Bosons with three-body repulsion on the chain with third neighbours at filling 2

Each site of the infinite chain with third neighbours (short bonds join i to i + 1, and long bonds i to i + 3) holds any number of bosons, n = b†b. A site has 2 short bonds and 2 long bonds.
H = −Σ_short K_ij − 0.1 Σ_long K_ij + Σ u_i, with K_ij = b_i†b_j + h.c. and u = −n(n − 1) + (4/3)n(n − 1)(n − 2).
Bound e, the lowest energy per site at mean density ⟨n⟩ = 2.

Bounds and percentage ranges are rounded outwards (lower ends down, upper ends up). Gaps and other percentages come from the printed numbers.

Anderson's bound writes H as a sum of overlapping cluster Hamiltonians h, each at least its lowest level. Single bonds need no chemical potential here. Each h conserves N = Σ n, so small N can be diagonalized (levels at or near the minimum are rounded down, to certified floors). For the tail of large N, h is bounded by a sum of one-site floors, since ±K_ij ≤ n_i + n_j.
A short bond has h = −K₁₂ + (5/11)(u₁ + u₂). On |2, 2⟩, |3, 1⟩, |4, 0⟩ (symmetrized) it is [−20/11, −2√3, 0; −2√3, 10/11, −2; 0, −2, 100/11]. For N = 0…5 the lowest levels are 0, −1, −2.506, −3.578, −4.2749, −3.637. For whole n the floor is (20/33)n³ − (25/11)n² + (2/3)n ≥ n − 56/11 on each end, so h ≥ N − 112/11, which is at least −4.1819 from N = 6 on.
A long bond has 0.1 times the h of a short bond.
So e ≥ −4.2749 − 0.4275 ≥ −4.703.

For the star of bonds around a site, let h be 0.6u − 0.22n at the centre, plus the mean of 0.38u + 0.07n − K over its 2 short neighbours, plus the mean of 0.02u + 0.01n − 0.1K over its 2 long neighbours. For N = 0…13 the lowest levels are 0, −0.815, −2.268, −2.99, −3.62, −4.078, −4.353, −4.398, −4.441, −4.473, −4.4924, −4.482, −4.431, −4.314, and none is below −4.131 from there to N = 18. For whole n the floor is 0.8n³ − 3n² + 0.88n ≥ 0.65n − 5.14 on the centre, (19/75)n³ − 0.95n² + (139/600)n ≥ 0.65n − 2.965 on each of 2 tips and (1/75)n³ − 0.05n² − (1/120)n ≥ 0.65n − 2.875 on each of 2 tips, so h ≥ 0.65N − 16.82, which is at least −4.47 from N = 19 on. The stars add up to H with u replaced by u − 0.14n, so e ≥ 0.28 − 4.4924 ≥ −4.213.

Trial states bound e from above. The best Gutzwiller product of one-site states that was found has probabilities P(0), P(1), … ≈ 0.022, 0.190, 0.564, 0.215, 0.009, <0.001, … with |⟨b⟩| = 1.22. From its unrounded amplitudes, on-site energy −0.507 and hopping −3.283 give e ≤ −3.790. Products of clusters of 2 sites, holding 1/2 of the short bonds, give −3.877. Matrix-product states of bond dimension 2, 4, 8 and 12 give −3.993, −4.029, −4.037 and −4.038.

In the table, a cluster's bonds first have equal weights within a class, each with its share of its ends. Then each u, n and bond gets its own weight. The chemical potential is optimized for every entry. Sectors up to the listed N are certified one by one, on symmetric states, which hold the lowest level by Perron–Frobenius. Two 4-rings on one bond include any other bond among their sites. Reweighting the two 4-rings on one bond stalled, so that entry repeats the equal weights' bound. Gaps from the reweighted bounds to −4.038 are relative to T = 3.41, the size of the hopping energy in the matrix-product state.
clusters | sites | N ≤ | states in the largest sector | e ≥ (equal) | e ≥ (reweighted) | gap | seconds
bonds | 2, 2 | 24 | 13 | −4.703 | −4.703 | 20% | 0.4
4-rings | 4, 4 | 12 | 231 | −4.317 | −4.242 | 6.0% | 0.8
4 consecutive sites | 4 | 12 | 231 | −4.254 | −4.242 | 6.0% | 0.5
stars | 5 | 19 | 2640 | −4.232 | −4.213 | 5.1% | 4
5 consecutive sites | 5 | 15 | 1956 | −4.187 | −4.166 | 3.8% | 1
two 4-rings on one bond | 6, 6 | 22 | 80730 | −4.190 | −4.190 | 4.5% | 970
6 consecutive sites | 6 | 18 | 16852 | −4.152 | −4.127 | 2.6% | 7

Once averaged over the lattice's symmetries, a state has the same ⟨n⟩, ⟨u⟩ and ⟨K⟩ throughout each class, and reweighting exploits that. The optimum of the equally weighted 6 consecutive sites has these uncertified averages:
part | averages | its best share of the class's u or K
α: 2 sites of degree 2 | ⟨n⟩ = 2.00, ⟨u⟩ = −0.79 | 0.07
β: 2 sites of degree 3 | ⟨n⟩ = 2.00, ⟨u⟩ = −0.64 | 0.36
γ: 2 sites of degree 3 | ⟨n⟩ = 2.00, ⟨u⟩ = −0.65 | 0.57
2 short bonds α–β | ⟨K⟩ = 3.26 | 0.18
2 long bonds α–γ | ⟨K⟩ = 2.81 | 0.54
2 short bonds β–γ | ⟨K⟩ = 3.14 | 0.50
1 long bond β–β | ⟨K⟩ = 2.72 | 0.46
1 short bond γ–γ | ⟨K⟩ = 3.16 | 0.32
After reweighting, ⟨u⟩ = −0.66 on sites, ⟨K⟩ = 3.18 on short bonds and ⟨K⟩ = 2.90 on long bonds. Leaving the weights of n, of u or of the bonds unoptimized gives −4.129, −4.149 or −4.149. With all weights free, also making equivalent sites agree on every P(n) up to n = 5 gives −4.125. At the reweighted optimum (−4.127) the 6-site cluster has N = 12, and P(n) ≈ 0.015, 0.183, 0.597, 0.198, 0.007, <0.001, … on a site of degree 3, against 0.016, 0.185, 0.589, 0.202, 0.008, <0.001, … in the matrix-product state. Thus −4.125 ≤ e ≤ −4.038, and the Gutzwiller bound is too high by 7.2% to 9.9% of T.

With the hopping scaled by s, using reweighted 5 consecutive sites:
s | e ≥ | Gutzwiller e ≤ | its largest |⟨b⟩|
1/4 | −2.140 | −2.000 | 0
1/2 | −2.606 | −2.329 | 1.02
3/4 | −3.328 | −3.003 | 1.16
5/4 | −5.062 | −4.635 | 1.26
3/2 | −5.993 | −5.519 | 1.28
2 | −7.921 | −7.364 | 1.31
As e is concave in s, the true hopping energy at s = 1 is at least (−7.921 + 4.038)/1 = −3.883 and at most (−4.038 + 2.606)/0.5 = −2.864.